Building Bazley's bound for ¹Σg⁺, ³Σu⁺ and ¹Σu⁺ in F₂¹⁶⁺ at R = 0.15 bohr

Two electrons move in the continuum around fixed nuclei: F(1) and F(2) are a distance R apart, where R = 0.15. In atomic units Ĥ = h₁ + h₂ + 1/r₁₂, with h = −∇²/2 − 9/r_F(1) − 9/r_F(2). Energies omit the nuclear repulsion, 81/0.15 = 540. The point group is D∞h, of whose rotations about the z axis only multiples of 45° are used to sort the states. In each of the sectors ¹Σg⁺ (totally symmetric), ³Σu⁺ (transforming like z) and ¹Σu⁺, the levels are E₀ ≤ E₁ ≤ …, with each multiplet counted once. Which configurations carry the lower bound on E₀?

Bounds are rounded outwards (lower ones down, upper ones up). Gaps and percentages come from the printed numbers.

The states of h below −8.3 are counted by the eigenvalues above 1 of its Birman–Schwinger kernel. Expanding that in 1300 Sturmians, with a bound on the rest, shows that eigenvalue number 31 is at most 0.915, so there are only 30: 6×σg + 4×σu + 4×πu + 2×πg + 2×δg + δu + φu. Gaussian orbitals |i⟩ approximate those, and 2×πu + σu + δg + πg + 2×σg more, marked °, allow for correlation. Bounds on their residuals prove h ≥ Σ eᵢ|i⟩⟨i| − 8.3(1 − P), where P projects on all 41. These are the main ones used below, with their radius about the centre of charge and their e:

orbital | √⟨r²⟩ | e
1σg | 0.144 | −105.529
1σu | 0.253 | −49.115
1πu | 0.334 | −37.148
2σg | 0.450 | −32.248
2σu | 0.67 | −20.062
3σg | 0.60 | −18.455
4σg | 0.93 | −15.418
3σu | 1.3 | −10.935
6σg | 1.6 | −9.005
5σu° | 0.49 | 1.002
3πg° | 0.49 | 1.620
7σg° | 0.45 | 2.822
8σg° | 0.55 | 4.697

Without repulsion a configuration has its bare energy, the sum of its e. A state with an electron outside P is only known to lie above −105.529 − 8.3 = −113.829, a ceiling on every bound from these orbitals. Bazley's projection restores part of the repulsion: by Cauchy–Schwarz, 1/r₁₂ is at least the operator that is (Q r₁₂ Q)⁻¹ on a set Q of configurations and 0 elsewhere, so that replacement lowers every level. A bound is set either by an eigenvalue of the matrix inside Q or by something left outside. Q starts from the lowest configuration. Each later step adds the lowest one outside if that holds the bound down, and otherwise the one that gains most at that step. The first few give a certificate: with their bare energies D on a diagonal and a rounded matrix M ≥ Q r₁₂ Q, completing squares in D + M⁻¹ − x leaves as many negative ones as there are eigenvalues below x. That is done with the exact M⁻¹ and shown rounded, without terms under 0.0005, and rounding M and x can leave it a little below the table's row for the same configurations. The conclusions use each table's last row, and not these short certificates.

¹Σg⁺ has 8·9/2 (σg⊗σg) + 5·6/2 (σu⊗σu) + 6·7/2 (πu⊗πu) + 3·4/2 (πg⊗πg) + 3·4/2 (δg⊗δg) + 1·2/2 (δu⊗δu) + 1·2/2 (φu⊗φu) = 86 configurations. From above, 128 correlated Gaussians give −204.0279, which leaves 7.0301 to recover from bare (1σg)².

added to Q | its bare energy | bound set by | E₀ ≥ | recovered
(1σg)² | −105.529 − 105.529 = −211.058 | Q's matrix | −205.656 | 76.8%
1σg 2σg | −105.529 − 32.248 = −137.777 | Q's matrix | −205.490 | 79.2%
1σg 8σg° | −105.529 + 4.697 = −100.832 | Q's matrix | −205.346 | 81.3%
1σg 4σg | −105.529 − 15.418 = −120.947 | Q's matrix | −205.249 | 82.6%
1σg 6σg | −105.529 − 9.005 = −114.534 | Q's matrix | −205.131 | 84.3%
(1σu)² | −49.115 − 49.115 = −98.230 | Q's matrix | −205.068 | 85.2%
1σu 5σu° | −49.115 + 1.002 = −48.113 | Q's matrix | −205.023 | 85.8%
all 86 |  | Q's matrix | −204.542 | 92.7%

For the first three, with x = −205.379:

rows of M | rows of M⁻¹, to four decimals | diagonal of D + M⁻¹ − x
0.186  −0.050  −0.034 | 5.6920  0.7498  0.6241 | 0.0130
−0.050  0.437  −0.069 | 0.7498  2.4523  0.4954 | 70.0543
−0.034  −0.069  0.393 | 0.6241  0.4954  2.6855 | 107.2325

The quadratic form is about 107.233(v₃ + 0.006v₁ + 0.005v₂)² + 70.052(v₂ + 0.011v₁)² + 0.0014v₁². Outside Q nothing is below 1σg 3σg at −123.984, so E₀ ≥ −205.379, against the table's −205.346.

³Σu⁺ has 8·5 (σg⊗σu) + 6·3 (πu⊗πg) + 3·1 (δg⊗δu) = 61 configurations. From above, 128 correlated Gaussians give −150.7001, which leaves 3.9439 to recover from bare 1σg 1σu.

added to Q | its bare energy | bound set by | E₀ ≥ | recovered
1σg 1σu | −105.529 − 49.115 = −154.644 | Q's matrix | −151.271 | 85.5%
1σg 2σu | −105.529 − 20.062 = −125.591 | Q's matrix | −151.198 | 87.4%
1σg 5σu° | −105.529 + 1.002 = −104.527 | Q's matrix | −151.132 | 89.0%
1σg 3σu | −105.529 − 10.935 = −116.464 | Q's matrix | −151.068 | 90.7%
1σu 2σg | −49.115 − 32.248 = −81.363 | Q's matrix | −151.017 | 92.0%
1σu 7σg° | −49.115 + 2.822 = −46.293 | Q's matrix | −150.988 | 92.7%
1σu 8σg° | −49.115 + 4.697 = −44.418 | Q's matrix | −150.968 | 93.2%
all 61 |  | Q's matrix | −150.776 | 98.1%

For the first three, with x = −151.152:

rows of M | rows of M⁻¹, to four decimals | diagonal of D + M⁻¹ − x
0.298  −0.066  −0.036 | 3.5039  0.4256  0.4466 | 0.0119
−0.066  0.642  −0.094 | 0.4256  1.6692  0.4630 | 27.2302
−0.036  −0.094  0.372 | 0.4466  0.4630  2.8484 | 49.4734

The quadratic form is about 49.473(v₃ + 0.009v₁ + 0.009v₂)² + 27.226(v₂ + 0.015v₁)² + 0.0014v₁². Outside Q nothing is below 1σg 3σu at −116.464, so E₀ ≥ −151.152, against the table's −151.132.

¹Σu⁺ has 8·5 (σg⊗σu) + 6·3 (πu⊗πg) + 3·1 (δg⊗δu) = 61 configurations. From above, 128 correlated Gaussians give −148.8317, which leaves 5.8123 to recover from bare 1σg 1σu.

added to Q | its bare energy | bound set by | E₀ ≥ | recovered
1σg 1σu | −105.529 − 49.115 = −154.644 | Q's matrix | −150.340 | 74.0%
1σg 2σu | −105.529 − 20.062 = −125.591 | Q's matrix | −150.150 | 77.3%
1σg 5σu° | −105.529 + 1.002 = −104.527 | Q's matrix | −149.889 | 81.8%
1σg 3σu | −105.529 − 10.935 = −116.464 | Q's matrix | −149.648 | 86.0%
1σu 7σg° | −49.115 + 2.822 = −46.293 | Q's matrix | −149.596 | 86.9%
1πu 3πg° | −37.148 + 1.620 = −35.528 | Q's matrix | −149.559 | 87.5%
1σu 3σg | −49.115 − 18.455 = −67.570 | Q's matrix | −149.540 | 87.8%
all 61 |  | Q's matrix | −149.292 | 92.1%

For the first three, with x = −149.903:

rows of M | rows of M⁻¹, to four decimals | diagonal of D + M⁻¹ − x
0.233  −0.082  −0.055 | 4.7817  0.7618  0.9396 | 0.0407
−0.082  0.638  −0.100 | 0.7618  1.7599  0.6036 | 26.0719
−0.055  −0.100  0.361 | 0.9396  0.6036  3.0804 | 48.4564

The quadratic form is about 48.456(v₃ + 0.019v₁ + 0.012v₂)² + 26.064(v₂ + 0.029v₁)² + 0.0009v₁². Outside Q nothing is below 1σg 3σu at −116.464, so E₀ ≥ −149.903, against the table's −149.889.

Taking out of the full Q every configuration with an orbital of one symmetry lowers the bounds by:

orbitals | ¹Σg⁺ | ³Σu⁺ | ¹Σu⁺
σg | 6.516 (to bare (1σg)²) | 3.868 (to bare 1σg 1σu) | 5.352 (to bare 1σg 1σu)
σu | 0.268 | 3.868 (to bare 1σg 1σu) | 5.352 (to bare 1σg 1σu)
πu | 0.248 | 0.049 | 0.135
πg | 0.012 | 0.049 | 0.135
δg | 0.006 | under 0.001 | under 0.001
δu | under 0.001 | under 0.001 | under 0.001
φu | under 0.001 | unused | unused

The full bounds took 11 s. In the vector that attains each (uncertified), the slack comes from the projected repulsion and from replacing h by e. Those two parts reach from the unrounded bound up to that vector's own true energy, and so need not add up to the gap to the Gaussians' upper bound. That gap is also given relative to the ionization energy (the ion's ground energy, from a separate trial function, less this level's upper bound: −105.527 + 204.027 = 98.500 for ¹Σg⁺, −105.527 + 150.700 = 45.173 for ³Σu⁺, −105.527 + 148.831 = 43.304 for ¹Σu⁺).

sector | leading weights | true − projected repulsion | ⟨h₁ + h₂⟩ − bare | gap
¹Σg⁺ | (1σg)² 0.999, 1σg 2σg 0.00027, 1σg 8σg° 0.00011 | 6.9718 − 6.4561 = 0.5157 | 0.0120 | 0.5141 (0.52%)
³Σu⁺ | 1σg 1σu 0.999, 1σg 2σu 0.00045, 1σg 5σu° 0.00017 | 3.9014 − 3.8322 = 0.0692 | 0.0146 | 0.0759 (0.17%)
¹Σu⁺ | 1σg 1σu 0.996, 1σg 2σu 0.0018, 1σg 5σu° 0.00097 | 5.6664 − 5.2248 = 0.4416 | 0.0540 | 0.4603 (1.1%)